Certified correlations of the spin-½ XXZ J₁–J₂ chain

Each site n ∈ ℤ has a spin Sₙ of length ½ (ħ = 1), and

H = Σₙ [SˣₙSˣₙ₊₁ + SʸₙSʸₙ₊₁ + 0.5 SᶻₙSᶻₙ₊₁ + 1.5 (SˣₙSˣₙ₊₂ + SʸₙSʸₙ₊₂) + 0.75 SᶻₙSᶻₙ₊₂].

Bound the mean of O = SᶻₙSᶻₙ₊₃, averaged over n, in every ground state, and then other correlations.

Bounds are rounded outwards (lower ones down, upper ones up). Widths come from the printed bounds.

The spectrum of O runs from −0.25 to 0.25. A matrix-product state of bond dimension χ = 48 has energy at most U = −0.5782 per site. A ground state of H is a trial state for H + tΣₙO, so if that operator's energy is at least L(t), then t⟨O⟩ ≥ L(t) − U.

For t = 2, that operator is the sum of the translates of

K = 0.25 (Sˣ₁Sˣ₂ + Sʸ₁Sʸ₂) + 0.5 (Sˣ₂Sˣ₃ + Sʸ₂Sʸ₃) + 0.25 (Sˣ₃Sˣ₄ + Sʸ₃Sʸ₄) + 0.625 Sᶻ₁Sᶻ₂ − 0.75 Sᶻ₂Sᶻ₃ + 0.625 Sᶻ₃Sᶻ₄ + 0.75 (Sˣ₁Sˣ₃ + Sʸ₁Sʸ₃) + 0.75 (Sˣ₂Sˣ₄ + Sʸ₂Sʸ₄) + 0.375 Sᶻ₁Sᶻ₃ + 0.375 Sᶻ₂Sᶻ₄ + 2 Sᶻ₁Sᶻ₄.

The sectors of K begin at −0.9375 for total Sᶻ = 0, −0.829 for ±1 and 0.8125 for ±2. So ⟨O⟩ ≥ (−0.9375 + 0.5782)/2 ≥ −0.180.

For t = −2, take

K = 0.35 (Sˣ₁Sˣ₂ + Sʸ₁Sʸ₂) + 0.3 (Sˣ₂Sˣ₃ + Sʸ₂Sʸ₃) + 0.35 (Sˣ₃Sˣ₄ + Sʸ₃Sʸ₄) − 0.3 Sᶻ₁Sᶻ₂ + 1.1 Sᶻ₂Sᶻ₃ − 0.3 Sᶻ₃Sᶻ₄ + 0.75 (Sˣ₁Sˣ₃ + Sʸ₁Sʸ₃) + 0.75 (Sˣ₂Sˣ₄ + Sʸ₂Sʸ₄) + 0.375 Sᶻ₁Sᶻ₃ + 0.375 Sᶻ₂Sᶻ₄ − 2 Sᶻ₁Sᶻ₄.

The sectors of K begin at −0.959 for total Sᶻ = 0, −0.948 for ±1 and −0.1875 for ±2. So ⟨O⟩ ≤ (−0.959 + 0.5782)/(−2) ≤ 0.191.

Averaged over translations, any state's density matrix on S₁…S₇ has equal marginals on its first and last six spins. Minimizing the energy over all such matrices, at round values of t picked with hindsight from the optimization below, gives:

t | L(t) | ⟨O⟩
−2 | −0.735 | ≤ 0.079
−1 | −0.650 | ≤ 0.072
−0.5 | −0.643 | ≤ 0.130
1 | −0.639 | ≥ −0.061
2 | −0.692 | ≥ −0.057
5 | −1.327 | ≥ −0.150

With t optimized for each side, and shown rounded, the interval closes as follows. Each row rests on separate certificates, which are not printed. Widths are fractions of the operator's spectral range.

cluster | L(0) | best t (lower, upper) | ⟨O⟩ | width | time
S₁…S₄ | −0.938 | 2.756, −2.865 | −0.145 to 0.169 | 63% | 0.08 s
S₁…S₅ | −0.649 | 1.48, −2.7 | −0.113 to 0.138 | 50% | 0.1 s
S₁…S₆ | −0.647 | 1.26, −1.5 | −0.065 to 0.088 | 31% | 0.2 s
S₁…S₇ | −0.639 | 1.5, −1.25 | −0.043 to 0.065 | 22% | 0.4 s

Without any U, S₁…S₇ allows −0.25 to 0.25; with U = −0.37499 (χ = 1), −0.158 to 0.180; with U = −0.478 (χ = 2), −0.106 to 0.127; with U = −0.56 (χ = 4), −0.055 to 0.079; with U = −0.5713 (χ = 8), −0.047 to 0.071.

The same method bounds other means. The last two columns, from the density matrix that gives L(0) and from the trial state, are uncertified.

operator | spectral range | proved on S₁…S₇ | width | at L(0) | trial state
SˣₙSˣₙ₊₁ + SʸₙSʸₙ₊₁ | 1 | −0.096 to 0.028 | 12% | −0.012 | −0.034
SᶻₙSᶻₙ₊₁ | 0.5 | −0.053 to 0.029 | 16% | −0.007 | −0.017
SˣₙSˣₙ₊₂ + SʸₙSʸₙ₊₂ | 1 | −0.354 to −0.247 | 11% | −0.343 | −0.297
SᶻₙSᶻₙ₊₂ | 0.5 | −0.201 to −0.078 | 25% | −0.146 | −0.121
SᶻₙSᶻₙ₊₃ | 0.5 | −0.043 to 0.065 | 22% | 0.005 | 0.014
SˣₙSˣₙ₊₃ + SʸₙSʸₙ₊₃ | 1 | −0.054 to 0.151 | 21% | 0.010 | 0.044
SᶻₙSᶻₙ₊₄ | 0.5 | −0.078 to 0.154 | 46% | 0.044 | 0.026
SˣₙSˣₙ₊₄ + SʸₙSʸₙ₊₄ | 1 | 0.053 to 0.323 | 27% | 0.199 | 0.141
SᶻₙSᶻₙ₊₅ | 0.5 | −0.134 to 0.105 | 48% | 0.005 | −0.011

The signs of ⟨SˣₙSˣₙ₊₁ + SʸₙSʸₙ₊₁⟩, ⟨SᶻₙSᶻₙ₊₁⟩, ⟨SᶻₙSᶻₙ₊₃⟩, ⟨SˣₙSˣₙ₊₃ + SʸₙSʸₙ₊₃⟩, ⟨SᶻₙSᶻₙ₊₄⟩ and ⟨SᶻₙSᶻₙ₊₅⟩ stay open.